Two-sided bounds on the ionization energies of hydrazine

Hydrazine, H₄N₂, has the SMILES NN, whose order numbers its heavy atoms. The conformer taken has these (x, y, z) in Å and their images under x → −x and (y, z) → (−y, −z): N1 (0, −0.10, −0.74), H on N1 (0.80, 0.46, −1.05). Ĥ is the Coulomb Hamiltonian of 10 electrons (8 more are frozen) in 8 orbitals: 1au² 3ag² 1bg² 3bu² 4ag² of Hartree–Fock (RHF) in cc-pVDZ, and the span of their 3 most occupied MP2 natural virtuals. Its rounded integrals define a finite-basis problem, not the continuum one. Energies are in eV, with totals counted from E(RHF) = −111.180 Eh. The Fock levels are 1au −18.60 (39% on H), 3ag −15.54, 1bg −15.13 (47% on H), 3bu −14.57, 4ag −9.79, 4bu 14.82, 2bg 18.47 (53% on H) and 2au 18.70 (61% on H). Percentages are uncertified weights of orbitals on atoms (all H together) and, below, of vectors in excitations i → a of the RHF determinant (only the largest are listed).

ψ is the lowest of 312 ¹Ag states (in C₂h). Bound the vertical ionization energies I₁ ≤ I₂ ≤ …, counted within each symmetry, to ²Ag, ²Bu and ²Bg states of H₄N₂⁺ in the same orbitals, with trial spaces of up to n + 1 holes and n particles (1h, 2h1p, …) and sharp floors under higher levels. Bounds are rounded outwards. Widths are taken from the printed bounds; other table entries, intermediate steps and diagnostics use unrounded values.

As exceptions, the intervals for I + ε and comparisons between bounds come from the printed numbers. In the tables, the Ritz value θ₁ is an upper bound, and so is rounded up.

A converged Temple bound fixes ψ's energy at −1.5176. Counted from there, Ritz values θ_j are upper bounds on I_j. Let W be the Gram matrix of their residuals, with W₁₁ = σ₁². Let β_m be level m + 1, rounded down after an untimed diagonalization and proved by a Cholesky factorization, so that I_(m+1) ≥ β_m. If θ_m < β_m, the eigenvalues of the m×m matrix θ_j δ_jk − W_jk/√((β_m − θ_j)(β_m − θ_k)) are lower bounds on I₁ to I_m (Lehmann; Temple for m = 1).

²Ag has 588 states, beginning with 92% 4ag hole, 95% 3ag hole, 94% 3bu 4ag → 4bu and 78% 3bu 4ag → 4bu, and β₁ = 15.26, β₂ = 22.58 and β₃ = 27.68. The bare 4ag hole has θ = 9.786 + 1.518, and 44% of its variance is from 2h1p terms; its largest part is 17% 3ag 3bu → 4bu. At 2h1p, θ₁ = 9.494, θ₂ = 16.246, W₁₁ = 56.34, W₂₂ = 45.45 and |W₁₂| = 4.891. Temple gives I₁ ≥ 9.494 − 56.34/(15.26 − 9.494) ≈ −0.28. For m = 2 the diagonal is 9.494 − 56.34/13.086 = 5.19 and 16.246 − 45.45/6.334 = 9.07, and the coupling 4.891/√(13.086×6.334) = 0.537, so I₁ ≥ 5.11 and I₂ ≥ 9.14.
space | size | ms | θ₁ | σ₁ | I₁ ≥ (m = 1) | I₁ ≥ (m = 2) | I₁ ≥ (m = 3) | I₂ without β₁
1h | 2 | 0.6 | 11.31 | 11.1 | −19.92 | 0.11 | – | [4.65, 17.06]
2h1p | 20 | 0.8 | 9.50 | 7.51 | −0.28 | 5.11 | 6.37 | [11.88, 16.25]
3h2p | 119 | 2 | 8.44 | 2.82 | 7.26 | 7.86 | 8.00 | [14.94, 15.31]
4h3p | 320 | 6 | 8.349 | 1.25 | 8.120 | 8.237 | 8.266 | [15.199, 15.281]
5h4p | 509 | 16 | 8.3318 | 0.300 | 8.3187 | 8.3254 | 8.3271 | [15.2685, 15.2697]
6h5p | 578 | 22 | 8.3312 | 0.0939 | 8.3298 | 8.3305 | 8.3306 | [15.2692, 15.2696]
At 2h1p, m = 3 is 3.1 times as tight as Temple.

²Bu has 588 states, beginning with 89% 3bu hole, 80% 4ag² → 4bu, 92% 3ag 4ag → 4bu and 44% 1bg 4ag → 2au, and β₁ = 18.84, β₂ = 25.25 and β₃ = 28.75. The bare 3bu hole has θ = 14.573 + 1.518, and 43% of its variance is from 2h1p terms; its largest part is 17% 3ag 4ag → 4bu. At 2h1p, Temple gives I₁ ≥ 13.895 − 7.408²/(18.84 − 13.895) ≈ 2.79.
space | size | ms | θ₁ | σ₁ | I₁ ≥ (m = 1) | I₁ ≥ (m = 2) | I₁ ≥ (m = 3)
1h | 1 | 0.4 | 16.10 | 11.1 | −28.96 | – | –
2h1p | 20 | 0.9 | 13.90 | 7.41 | 2.79 | 8.52 | 4.46
3h2p | 117 | 2 | 12.88 | 3.20 | 11.16 | 11.83 | 12.17
4h3p | 320 | 6 | 12.743 | 1.24 | 12.489 | 12.619 | 12.646
5h4p | 506 | 14 | 12.7263 | 0.371 | 12.7038 | 12.7152 | 12.7176
6h5p | 578 | 21 | 12.7252 | 0.0913 | 12.7237 | 12.7244 | 12.7246
At 4h3p, m = 3 is 2.6 times as tight as Temple.

²Bg has 588 states, beginning with 94% 1bg hole, 77% 4ag² → 2bg, 59% 1au 4ag → 4bu and 57% 1au 4ag → 4bu, and β₁ = 24.43, β₂ = 26.21 and β₃ = 28.00. The bare 1bg hole has θ = 15.126 + 1.518, and 31% of its variance is from 2h1p terms; its largest part is 19% 3ag² 1bg → 4bu². At 2h1p, Temple gives I₁ ≥ 15.683 − 7.021²/(24.43 − 15.683) ≈ 10.04.
space | size | ms | θ₁ | σ₁ | I₁ ≥ (m = 1) | I₁ ≥ (m = 2) | I₁ ≥ (m = 3)
1h | 1 | 0.5 | 16.65 | 8.91 | 6.44 | – | –
2h1p | 20 | 0.8 | 15.69 | 7.02 | 10.04 | – | −77.75
3h2p | 117 | 2 | 14.69 | 1.80 | 14.35 | −8.85 | 7.47
4h3p | 320 | 6 | 14.656 | 1.00 | 14.552 | 14.568 | 14.579
5h4p | 506 | 15 | 14.6438 | 0.140 | 14.6417 | 14.6420 | 14.6423
6h5p | 578 | 21 | 14.6437 | 0.0472 | 14.6433 | 14.6434 | 14.6434
At 5h4p, m = 3 is 1.4 times as tight as Temple. At 3h2p, m = 2 is 69 times looser than Temple.

The best bounds, including those from β, compare with Koopmans' theorem (ε is the Fock level, as rounded) as follows, for the distinct tabulated levels enclosed to within 2 eV:
state | largest part | I | width/I | Koopmans' −ε | I + ε
1 ²Ag | 92% 4ag hole | [8.3306, 8.3312] | 0.0072% | 9.79 | [−1.4594, −1.4588]
1 ²Bu | 89% 3bu hole | [12.7246, 12.7252] | 0.0047% | 14.57 | [−1.8454, −1.8448]
1 ²Bg | 94% 1bg hole | [14.6434, 14.6437] | 0.0020% | 15.13 | [−0.4866, −0.4863]
2 ²Ag | 95% 3ag hole | [15.2692, 15.2696] | 0.0026% | 15.54 | [−0.2708, −0.2704]